A one-dimensional cluster ABCD with contact forces

The real line holds one particle A of mass 3, one particle B of mass 2, one particle C of mass 1 and one particle D of mass 2. H = Σpᵢ²/2mᵢ + Σgᵢⱼδ(xᵢ − xⱼ) over six pairs (ħ = 1), where g(AB) = −4, g(AC) = −2, g(AD) = −3, g(BC) = −4, g(BD) = 1 and g(CD) = −1. Is ABCD stable, and where is the bottom E of its spectrum?

Decimal bounds, including those on the margin of stability, are rounded outwards (lower ones down, upper ones up). Percentages come from the printed bounds.

A pair of reduced mass μ has the cusp exp(−κ|x|), with κ = −μg: κ(AB) = 4 × 6/5 = 24/5, κ(AC) = 2 × 3/4 = 3/2, κ(AD) = 3 × 6/5 = 18/5, κ(BC) = 4 × 2/3 = 8/3, κ(BD) = −1 × 1 = −1 and κ(CD) = 1 × 2/3 = 2/3. So AB is bound at −½ × 24/5 × 4 = −48/5, AC is bound at −½ × 3/2 × 2 = −3/2, AD is bound at −½ × 18/5 × 3 = −27/5, BC is bound at −½ × 8/3 × 4 = −16/3 and CD is bound at −½ × 2/3 × 1 = −1/3.

Hall–Post: the internal kinetic energy is the sum of the pairs' relative ones with weights (mᵢ + mⱼ)/8, and each weight divides that pair's energy. Dropping the BD repulsion leaves E ≥ −(48/5)/(5/8) − (3/2)/(1/2) − (27/5)/(5/8) − (16/3)/(3/8) − (1/3)/(3/8) = −379/9 ≥ −42.1112.

Barta: E is at least the least Hψ/ψ of any positive ψ. The product ψ of the six cusps cancels every δ, and decays in each gap at the rate a = Σκ of the pairs spanning it. With vᵢ = −∂ᵢ ln ψ/mᵢ, the twelve orderings up to reflection have
ordering | a | v | Hψ/ψ = −Σ½mv² | probability, rounded to sum to 1
ABCD | 99/10, 203/30, 49/15 | −33/10, 47/30, 7/2, 49/30 | −6206/225 | 0.0814
ABDC | 99/10, 203/30, 29/6 | −33/10, 47/30, 29/30, 29/6 | −7066/225 | 0.0550
ACBD | 99/10, 176/15, 49/15 | −33/10, −11/6, 127/30, 49/30 | −8686/225 | 0.0469
ACDB | 99/10, 176/15, 97/15 | −33/10, −11/6, 79/30, 97/30 | −7966/225 | 0.0237
ADBC | 99/10, 179/30, 29/6 | −33/10, 59/30, 17/30, 29/6 | −7246/225 | 0.0624
ADCB | 99/10, 179/30, 97/15 | −33/10, 59/30, −1/2, 97/30 | −6926/225 | 0.0466
BACD | 97/15, 203/30, 49/15 | −97/30, −1/10, 7/2, 49/30 | −4334/225 | 0.1246
BADC | 97/15, 203/30, 29/6 | −97/30, −1/10, 29/30, 29/6 | −5194/225 | 0.0842
BCAD | 97/15, 179/30, 49/15 | −97/30, 1/2, 9/10, 49/30 | −3254/225 | 0.1413
BDAC | 97/15, 176/15, 29/6 | −97/30, −79/30, 23/10, 29/6 | −8326/225 | 0.0486
CABD | 29/6, 176/15, 49/15 | −29/6, −23/10, 127/30, 49/30 | −9046/225 | 0.0962
CBAD | 29/6, 179/30, 49/15 | −29/6, −17/30, 9/10, 49/30 | −3574/225 | 0.1891
The least value, in CABD, proves E ≥ −9046/225 ≥ −40.2045. The probabilities go as 1/Πa, and averaging with their unrounded values gives E ≤ −25.1228.

The v need not be a gradient. Squaring ∂ᵢ + mᵢvᵢ proves E ≥ −max Σ½mv² whenever the separation speeds of two neighbours, before and after their exchange, add up to at least −2g: 8 for AB, 4 for AC, 6 for AD, 8 for BC, −2 for BD and 2 for CD. The optimum rounds to this, with v reversed and negated in mirror images.
ordering | v | Σ½mv²
ABCD | −3.12, 0.72, 3.84, 2.02 | 26.5732
ABDC | −2.99, 1.49, 0.73, 4.55 | 26.5144
ACBD | −2.77, −1.37, 3.51, 1.32 | 26.5103
ACDB | −2.93, −1.31, 2.43, 2.62 | 26.5047
ADBC | −2.95, 1.69, 0.45, 4.57 | 26.5548
ADCB | −2.96, 1.27, −0.47, 3.41 | 26.49385
BACD | −4.03, 0.13, 3.3, 2.19 | 26.50735
BADC | −3.65, −0.13, 1.53, 4.64 | 26.45355
BCAD | −4.21, 0.12, 0.95, 2.72 | 26.48345
BDAC | −2.48, −2.47, 1.87, 4.25 | 26.5279
CABD | −4.29, −1.69, 3.35, 1.34 | 26.5043
CBAD | −5.4, −1.73, 1.23, 2.59 | 26.55035
In CBAD, for instance, CB has 3.67 + 4.33 = 8 with BCAD, BA has 2.96 + 5.04 = 8 with CABD and AD has 1.36 + 4.64 = 6 with CBDA. Hence E ≥ −26.5732.

For an upper bound, let the rate in a gap depend freely on the two groups that it separates: a = 9.4 for A–BCD, 7.2 for B–ACD, 4.8 for C–ABD, 4 for D–ABC, 7.3 for AB–CD, 10.9 for AC–BD and 7.1 for AD–BC.
ordering | probability, rounded to sum to 1 | v | Σ½mv² | contacts Σga
ABCD | 0.0827 | −47/15, 1.05, 3.3, 2 | 25.27 | −37.6 − 29.2 − 4 = −70.8
ABDC | 0.0689 | −47/15, 1.05, 1.25, 4.8 | 28.91 | −37.6 + 7.3 − 4.8 = −35.1
ACBD | 0.0554 | −47/15, −1.5, 3.45, 2 | 31.75 | −18.8 − 43.6 + 4 = −58.4
ACDB | 0.0308 | −47/15, −1.5, 1.85, 3.6 | 32.23 | −18.8 − 10.9 + 7.2 = −22.5
ADBC | 0.0708 | −47/15, 1.15, 1.15, 4.8 | 28.89 | −28.2 + 7.1 − 19.2 = −40.3
ADCB | 0.0472 | −47/15, 1.15, −0.1, 3.6 | 29.01 | −28.2 − 7.1 − 28.8 = −64.1
BACD | 0.1080 | −3.6, −1/30, 3.3, 2 | 22.41 | −28.8 − 14.6 − 4 = −47.4
BADC | 0.0900 | −3.6, −1/30, 1.25, 4.8 | 26.04 | −28.8 − 21.9 − 4.8 = −55.5
BCAD | 0.1110 | −3.6, 0.1, 31/30, 2 | 18.57 | −28.8 − 14.2 − 12 = −55
BDAC | 0.0602 | −3.6, −1.85, 61/30, 4.8 | 34.10 | 7.2 − 32.7 − 9.6 = −35.1
CABD | 0.1085 | −4.8, −61/30, 3.45, 2 | 33.62 | −9.6 − 43.6 + 4 = −49.2
CBAD | 0.1665 | −4.8, −1.15, 31/30, 2 | 18.44 | −19.2 − 28.4 − 12 = −59.6
The unrounded entries give E ≤ −25.8277, and sums of 3, 8 and 24 such functions give −25.9531, −26.0446 and −26.0787 (1.1 s).

Against E ≤ −26.0787, relative gaps are 61% for Hall–Post, 54% for Barta and 1.7% for the unrounded v, whose bound is −26.5165 (30 ms). Dropping the BD repulsion lowers that to −28.786. Uncertified, the optimum's multipliers (and the trial state) give probability 0.137 (0.156) to CBAD, 0.130 (0.115) to CABD and 0.095 (0.101) to BACD, the trial state's three likeliest orderings, while ⟨δ⟩ is 5.28 (5.24) for AB, 3.17 (3.19) for AC, 3.76 (3.64) for AD, 3.51 (3.49) for BC, 1.93 (2.21) for BD and 2.18 (2.19) for CD.

The same bound on the fragments gives thresholds of at least −20.5209 for D + ABC, at least −13.8285 for C + ABD, −161/15 for AD + BC, −149/15 for AB + CD, at least −8.3929 for B + ACD, at least −5.4671 for A + BCD and −3/2 for AC + BD. So ABCD is stable, by at least 5.5578, or about 21% of |E|.